SU(2) electrons at fillings 1/3, 4/5 and 11/10 of the n = 1 Landau level, above a metal gate

Electrons with two degenerate flavours on the infinite plane are confined to the n = 1 Landau level, with ν particles per flux quantum. Lengths are in magnetic lengths ℓ, and energies in e²/ℓ. A metal plane at distance 4 gives each charge an opposite image. The pair potential is v(r) = 1/r − 1/√(r² + 64), with transform v̂(k) = 2π(1 − exp(−8k))/k. The level's form factor is F = 1 − (1/2)x, with x = k². We bound ε, the least interaction energy per particle less the uniform mean field, over all flavour states, in this projected model.

Bounds are rounded outwards: lower ones and their terms down, and upper ones (the trial states' energies) up. Gaps and percentages come from the printed numbers.

The guiding centres Rⱼ have a structure factor s = ⟨|Σⱼ exp(ik·Rⱼ)|²⟩/N ≥ 0, averaged over angles and without the mean density's peak. Write x = k² and [f] = ∫s f exp(−x/2) dx. A particle has on average aₘ = 2ν − 2(−1)ᵐ + [Lₘ] ≥ 0 partners of relative angular momentum m, with Laguerre's Lₘ(x). Swapping a pair's flavours gives −(−1)ᵐ, so the SU(2) generators' structure factor, also nonnegative, has moments [Lₘ]′ = 3 − (3/2)aₘ for even m and −3 + (1/2)aₘ for odd m. Pairs of holes can't be negative in number either, so aₘ ≥ 12 − 12/ν for odd m and 4 − 4/ν for even m. With U = (1 − (1/2)x)² v̂/(4π), ε = ε₀ + [U]/2, where ε₀ = −½∫U exp(−x/2) dx = −0.41015, rounded down. Since s ≥ 0, any W ≤ U has [W] ≤ [U], and any Y ≥ 0 has [Y] ≥ 0. A certificate is a W whose moment the constraints bound from below. Interval arithmetic proves each inequality for all x > 0.

ν = 1/3.
W = 0.0985L₀ + 0.097L₂ + 0.013L₃ = 0.2085 − 0.233x + 0.136x²/2 − 0.013x³/6 ≤ U
Y = 0.001L₀ ≥ 0

x | 0.5 | 1 | 2.2 | 4 | 8.8 | 15
U | 0.3964 | 0.1250 | 0.0034 | 0.2500 | 1.948 | 5.454
W | 0.1087 | 0.0413 | 0.0019 | 0.2258 | 1.947 | 4.701
Y | 0.0010 | 0.0010 | 0.0010 | 0.0010 | 0.0010 | 0.0010

So [W] − [Y]′ = 0.362 − 0.417ν + 0.1a₀ + 0.097a₂ + 0.013a₃, and ε ≥ −0.41015 + 0.11150 = −0.29865.

ν = 4/5.
W = 0.08L₀ + 0.079L₂ + 0.005L₃ = 0.164 − 0.173x + 0.094x²/2 − 0.005x³/6 ≤ U

x | 0.5 | 1 | 2.1 | 4 | 7 | 10 | 18.4
U | 0.3964 | 0.1250 | 0.0009 | 0.2500 | 1.181 | 2.530 | 7.838
W | 0.0891 | 0.0372 | 0.0003 | 0.1707 | 0.9702 | 2.301 | 7.702

So [W] = 0.308 − 0.328ν + 0.08a₀ + 0.079a₂ + 0.005a₃, and ε ≥ −0.41015 + 0.02280 = −0.38735.

ν = 11/10.
W = 0.06528L₀ − 0.000005L₁ + 0.065635L₂ − 0.000005L₃ − 0.000015L₄ + 0.000445L₅ = 0.131335 − 0.133415x + 0.06998x²/2 − 0.004385x³/6 + 0.00221x⁴/24 − 0.000445x⁵/120 ≤ U
Y = 0.00002L₀ − 0.00001L₁ + 0.00001L₂ − 0.00001L₃ + 0.00001L₄ − 0.00001L₅ = 0.00001 + 0.00003x − 0.00006x²/2 + 0.00007x³/6 − 0.00004x⁴/24 + 0.00001x⁵/120 ≥ 0

x | 0.5 | 1 | 1.4 | 2 | 4 | 7.5 | 10 | 16.7
U | 0.3964 | 0.1250 | 0.0380 | 0 | 0.2500 | 1.381 | 2.530 | 6.610
W | 0.0733 | 0.0323 | 0.0115 | −0.00003 | 0.1305 | 0.9939 | 2.115 | 6.603
Y | 0.00002 | 0.00002 | 0.00002 | 0.00002 | 0.0001 | 0.0002 | 0.0006 | 0.0251

So [W] − [Y]′ ≥ 0.01989 + 0.06531(a₀ − 4/11) + 0.06565(a₂ − 4/11) + 0.00045(a₅ − 12/11), and ε ≥ −0.41015 + 0.00994 = −0.40021.

Upper bounds come from Hartree–Fock states with full flavours and one partly filled. Uniform occupation f of a flavour gives its particles fε₀. Each crystal starts as named and is iterated towards self-consistency, which changes its pattern where marked.

State | ν = 1/3 | ν = 4/5 | ν = 11/10
uniform occupation | −0.1367 | −0.3281 | −0.3765
stripes | −0.2466 (period 5) | −0.3571 (period 5.4) | −0.3854 (period 6.7)
triangular Wigner crystal | −0.2573 | −0.3650 (of holes) | −0.3882
triangular crystal of 2-particle bubbles | −0.2535 | −0.3521 (of holes) | −0.3872 (relaxed to a honeycomb)
triangular crystal of 3-particle bubbles | −0.2220 | – | –

Optimized lower bounds follow, first from the pair constraints up to a given m, and last with one group of them left out.

Constraints | ν = 1/3 | ν = 4/5 | ν = 11/10 | Time
s ≥ 0 alone | −0.4102 | −0.4102 | −0.4102 | –
m ≤ 1 | −0.4102 | −0.4102 | −0.4102 | 0.04 s
m ≤ 3 | −0.2963 | −0.3869 | −0.4031 | 0.06 s
m ≤ 5 | −0.2957 | −0.3846 | −0.4002 | 0.09 s
m ≤ 7 | −0.2953 | −0.3845 | −0.4002 | 0.1 s
m ≤ 11 | −0.2950 | −0.3843 | −0.4002 | 0.2 s
m ≤ 15 | −0.2950 | −0.3842 | −0.4002 | 0.2 s
m ≤ 19 | −0.2950 | −0.3839 | −0.4001 | 0.3 s
m ≤ 19 without aₘ ≥ 0 | −0.4102 | −0.4102 | −0.4001 | –
m ≤ 19 without the flavour channel | −0.2950 | −0.3843 | −0.4002 | –
m ≤ 19 without hole pairs | – | – | −0.4102 | –

With gaps relative to the best trial energy:
At ν = 1/3, −0.2950 ≤ ε ≤ −0.2573 (15%); at maximal polarization, the pair constraints of the one partly filled flavour give ε ≥ −0.2947.
At ν = 4/5, −0.3839 ≤ ε ≤ −0.3650 (5.2%); at maximal polarization, the pair constraints of the one partly filled flavour give ε ≥ −0.3697.
At ν = 11/10, −0.4001 ≤ ε ≤ −0.3882 (3.1%); at maximal polarization, the pair constraints of the one partly filled flavour give ε ≥ −0.3887.

The first amplitudes at the relaxations' optima are uncertified, and 0 means under 0.0005.

m | 0 | 1 | 2 | 3 | 4 | 5 | 6 | 7
pseudopotential Vₘ | 0.491 | 0.300 | 0.337 | 0.205 | 0.156 | 0.127 | 0.107 | 0.0921
ν = 1/3: aₘ with pair constraints | 0 | 0.08 | 0 | 0 | 0 | 5.22 | 0.88 | 0
in the best trial state | 0 | 0.28 | 0 | 1.40 | 0 | 2.08 | 0 | 1.52
ν = 4/5: aₘ with pair constraints | 0 | 3.07 | 0 | 1.03 | 3.93 | 0.40 | 0.08 | 4.77
in the best trial state | 0 | 3.00 | 0 | 3.04 | 0 | 3.18 | 0 | 3.35
ν = 11/10: aₘ with pair constraints | 0.36 | 3.99 | 0.36 | 2.93 | 2.95 | 1.09 | 1.43 | 5.72